A rank-one comparison for the transverse-field Ising model on a triangle with a tail

Each site has a spin ½ with Pauli matrices X, Y, Z, and a string is a product of these. Enclose the lowest eigenvalue E₀ of
  (a) H = −Z₁Z₂ + 2Z₁Z₃ + 2Z₂Z₃ − Z₃Z₄ − 5X₁ − 5X₂ − 5X₃ − 4X₄
  (b) H = Z₁Z₂ + Z₁Z₃ + Z₂Z₃ + Z₃Z₄ − 4X₁ − 4X₂ − 4X₃ − 4X₄
  (c) H = Z₁Z₂ + 2Z₁Z₃ + 2Z₂Z₃ + Z₃Z₄ − 3X₁ − 3X₂ − 4X₃ − 3X₄
  (d) H = −Z₁Z₂ − Z₁Z₃ − Z₂Z₃ − 2Z₃Z₄ − 4X₁ − 4X₂ − 4X₃ − 4X₄

Bounds, including intermediate ones, are rounded outwards (lower ones down, upper ones up). Percentages come from the rounded numbers as printed.

(a) Write H = T + V, with T the field. Flipping all spins changes neither. In the Z basis and in binary order from all up, with the first spin kept up, V = 2, 4, −4, −6, 0, 2, 2, 0. Adding the two minima gives E₀ ≥ −19 − 6 = −25.

By Perron–Frobenius the ground state is even under that flip, and an even excitation of T's ground state φ reverses at least two X's. In the even sector, T's lowest level is −19 and its next is Δ = 2(4 + 5) = 18 higher, so there T ≥ −1 − 18|φ⟩⟨φ|. With D = V + 18.64, this gives H + 19.64 ≥ D − Δ|φ⟩⟨φ|. As D is positive, the right side is nonnegative just when ⟨φ|D⁻¹|φ⟩ ≤ 1/Δ, and φ weights all configurations equally. Counting equal values of V together, 8⟨φ|D⁻¹|φ⟩ is
  1/12.64 + 1/14.64 + 2/18.64 + 3/20.64 + 1/22.64 ≤ 0.4443 ≤ 8/18,
which proves E₀ ≥ −19.64.

For an upper bound, take these blocks side by side (unnormalized, with Z = 1 on ↑):
  2|↑↑↑⟩ + 3|↑↑↓⟩ + 2|↑↓↑⟩ + 2|↑↓↓⟩ + 2|↓↑↑⟩ + 2|↓↑↓⟩ + 3|↓↓↑⟩ + 2|↓↓↓⟩ on sites 1, 2 and 3, with ⟨X₁⟩ = ⟨X₂⟩ = ⟨X₃⟩ = 20/21, ⟨Z₃⟩ = 0, ⟨Z₁Z₂⟩ = 5/21, ⟨Z₁Z₃⟩ = ⟨Z₂Z₃⟩ = −5/21
  |↑⟩ + |↓⟩ on site 4, with ⟨X₄⟩ = 1, ⟨Z₄⟩ = 0
A term's mean is the product of its parts' means in the blocks. This gives ⟨H⟩ = −5/21 + 2·(−5/21) + 2·(−5/21) − 5·(20/21) − 5·(20/21) − 5·(20/21) − 4 = −409/21 ≤ −19.4761.

Hence −19.64 ≤ E₀ ≤ −19.4761, a gap of 34% of the trial energy's depth below the lowest level of the field alone (at −19). Numerically (uncertified) E₀ ≈ −19.5675, so the upper bound has 56% of the slack.

(b) Now V = 4, 2, −2, 0, 0, −2, −2, 0. Adding the two minima gives E₀ ≥ −16 − 2 = −18.

In the even sector, T's lowest level is −16 and its next is Δ = 2(4 + 4) = 16 higher, so there T ≥ −16|φ⟩⟨φ|. With D = V + 16.23, this gives H + 16.23 ≥ D − Δ|φ⟩⟨φ|. Then 8⟨φ|D⁻¹|φ⟩ is
  3/14.23 + 3/16.23 + 1/18.23 + 1/20.23 ≤ 0.5000 ≤ 8/16,
which proves E₀ ≥ −16.23.

For an upper bound, take these blocks side by side:
  3|↑↑↑⟩ + 4|↑↑↓⟩ + 4|↑↓↑⟩ + 4|↑↓↓⟩ + 4|↓↑↑⟩ + 4|↓↑↓⟩ + 4|↓↓↑⟩ + 3|↓↓↓⟩ on sites 1, 2 and 3, with ⟨X₁⟩ = ⟨X₂⟩ = ⟨X₃⟩ = 56/57, ⟨Z₃⟩ = 0, ⟨Z₁Z₂⟩ = ⟨Z₁Z₃⟩ = ⟨Z₂Z₃⟩ = −7/57
  |↑⟩ + |↓⟩ on site 4, with ⟨X₄⟩ = 1, ⟨Z₄⟩ = 0
This gives ⟨H⟩ = −7/57 − 7/57 − 7/57 − 4·(56/57) − 4·(56/57) − 4·(56/57) − 4 = −307/19 ≤ −16.1578.

Hence −16.23 ≤ E₀ ≤ −16.1578, a gap of 46% of the trial energy's depth below the lowest level of the field alone (at −16). Numerically E₀ ≈ −16.2281, so the upper bound has 97% of the slack.

(c) Now V = 6, 4, −4, −2, 0, −2, −2, 0. Adding the two minima gives E₀ ≥ −13 − 4 = −17.

In the even sector, T's lowest level is −13 and its next is Δ = 2(3 + 3) = 12 higher, so there T ≥ −1 − 12|φ⟩⟨φ|. With D = V + 12.7, this gives H + 13.7 ≥ D − Δ|φ⟩⟨φ|. Then 8⟨φ|D⁻¹|φ⟩ is
  1/8.7 + 3/10.7 + 2/12.7 + 1/16.7 + 1/18.7 ≤ 0.6662 ≤ 8/12,
which proves E₀ ≥ −13.7.

For an upper bound, take these blocks side by side:
  4|↑↑↑⟩ + 7|↑↑↓⟩ + 6|↑↓↑⟩ + 6|↑↓↓⟩ + 6|↓↑↑⟩ + 6|↓↑↓⟩ + 7|↓↓↑⟩ + 4|↓↓↓⟩ on sites 1, 2 and 3, with ⟨X₁⟩ = ⟨X₂⟩ = 132/137, ⟨X₃⟩ = 128/137, ⟨Z₃⟩ = 0, ⟨Z₁Z₂⟩ = −7/137, ⟨Z₁Z₃⟩ = ⟨Z₂Z₃⟩ = −33/137
  |↑⟩ + |↓⟩ on site 4, with ⟨X₄⟩ = 1, ⟨Z₄⟩ = 0
This gives ⟨H⟩ = −7/137 + 2·(−33/137) + 2·(−33/137) − 3·(132/137) − 3·(132/137) − 4·(128/137) − 3 = −1854/137 ≤ −13.5328.

Hence −13.7 ≤ E₀ ≤ −13.5328, a gap of 31% of the trial energy's depth below the lowest level of the field alone (at −13). Numerically E₀ ≈ −13.6110, so the lower bound has 53% of the slack.

(d) Now V = −5, −1, 3, −1, −1, 3, 3, −1. Adding the two minima gives E₀ ≥ −16 − 5 = −21.

In the even sector, T's lowest level is −16 and its next is Δ = 2(4 + 4) = 16 higher, so there T ≥ −16|φ⟩⟨φ|. With D = V + 16.47, this gives H + 16.47 ≥ D − Δ|φ⟩⟨φ|. Then 8⟨φ|D⁻¹|φ⟩ is
  1/11.47 + 4/15.47 + 3/19.47 ≤ 0.4999 ≤ 8/16,
which proves E₀ ≥ −16.47.

For an upper bound, take these blocks side by side:
  7|↑↑⟩ + 6|↑↓⟩ + 6|↓↑⟩ + 7|↓↓⟩ on sites 1 and 2, with ⟨X₁⟩ = ⟨X₂⟩ = 84/85, ⟨Z₁⟩ = ⟨Z₂⟩ = 0, ⟨Z₁Z₂⟩ = 13/85
  4|↑↑⟩ + 3|↑↓⟩ + 3|↓↑⟩ + 4|↓↓⟩ on sites 3 and 4, with ⟨X₃⟩ = ⟨X₄⟩ = 24/25, ⟨Z₃⟩ = 0, ⟨Z₃Z₄⟩ = 7/25
This gives ⟨H⟩ = −13/85 − 2·(7/25) − 4·(84/85) − 4·(84/85) − 4·(24/25) − 4·(24/25) = −6927/425 ≤ −16.2988.

Hence −16.47 ≤ E₀ ≤ −16.2988, a gap of 57% of the trial energy's depth below the lowest level of the field alone (at −16). Numerically E₀ ≈ −16.4621, so the upper bound has 95% of the slack.